A Delsarte–Yudin test of the axes through an eigenspace embedding of the affine polar graph VO⁻(6, 2) as a ground state of 1/r² on ℝP³⁵

N = 64 undirected axes in ℝ³⁶ act as classical particles. Two at an angle θ have the distance r = sin θ. The energy E sums 1/r² over all 2016 pairs, and E₀ is its minimum. The candidate is the axes through the vertices of the affine polar graph VO⁻(6, 2), which is distance-regular with intersection array {27, 16; 1, 12}, projected on the eigenspace 3 of its adjacency matrix and normalized.

A vertex has 27, 36 others at graph distances 1, 2. The eigenvalue equation for the inner products t_i at distance i reads 27t₁ = 3, 1 + 10t₁ + 16t₂ = 3t₁, so they are 1/9, −1/9. Their squares sum to 16/9 over all vertices, which confirms the dimension 64/(16/9) = 36. For axes these inner products are squared.

With t = cos²θ, a pair has f(t) = 1/(1 − t). The zonal polynomials of ℝP³⁵ are P₁ = (36t − 1)/35, P₂ = (1520t² − 228t + 3)/1295, P₃ = (4928t³ − 1680t² + 120t − 1)/3367, … Decimals are calculated from unrounded values, and then rounded.
t | partners n | f | P₁ | P₂ | P₃
1/81 | 63 | 81/80 | −1/63 | 547/1699299 | 3371/48361131
So E/N = ½ Σ n f = 5103/160. The candidate's structure factors S_k = 1 + Σ n P_k are S₁ = 0, S₂ = 27520/26973, S₃ = 771008/767637, so it's a 1-design. Any configuration's S_k are sums of squares, and for h = Σ c_k P_k,
2E/N = 64c₀ − h(1) + Σ n (f − h) + Σ_(k≥1) c_k S_k.
A bound needs h ≤ f and c₁, c₂, … ≥ 0.

Equality needs h to touch f at the candidate's value of t, tangentially. That takes degree 1, which the design's strength covers. At t = 1/81, f = 81/80 and f′ = 6561/6400, so the tangent is h = 1053/1024 + (5103/5120) P₁. The slack f − h = (6561/6400)(t − 1/81)²/(1 − t) is nonnegative on [0, 1).

Hence E₀/N ≥ (64c₀ − h(1))/2 = (64 × 1053/1024 − 81/40)/2. Both slack sums vanish exactly on the candidate, so it is a ground state, and E₀/N = 31.893750 exactly. Newton's products have no negative coefficient on P₁, P₂, …, so the proof works for every f with nonnegative derivatives: the candidate is universally optimal in Cohn and Kumar's sense.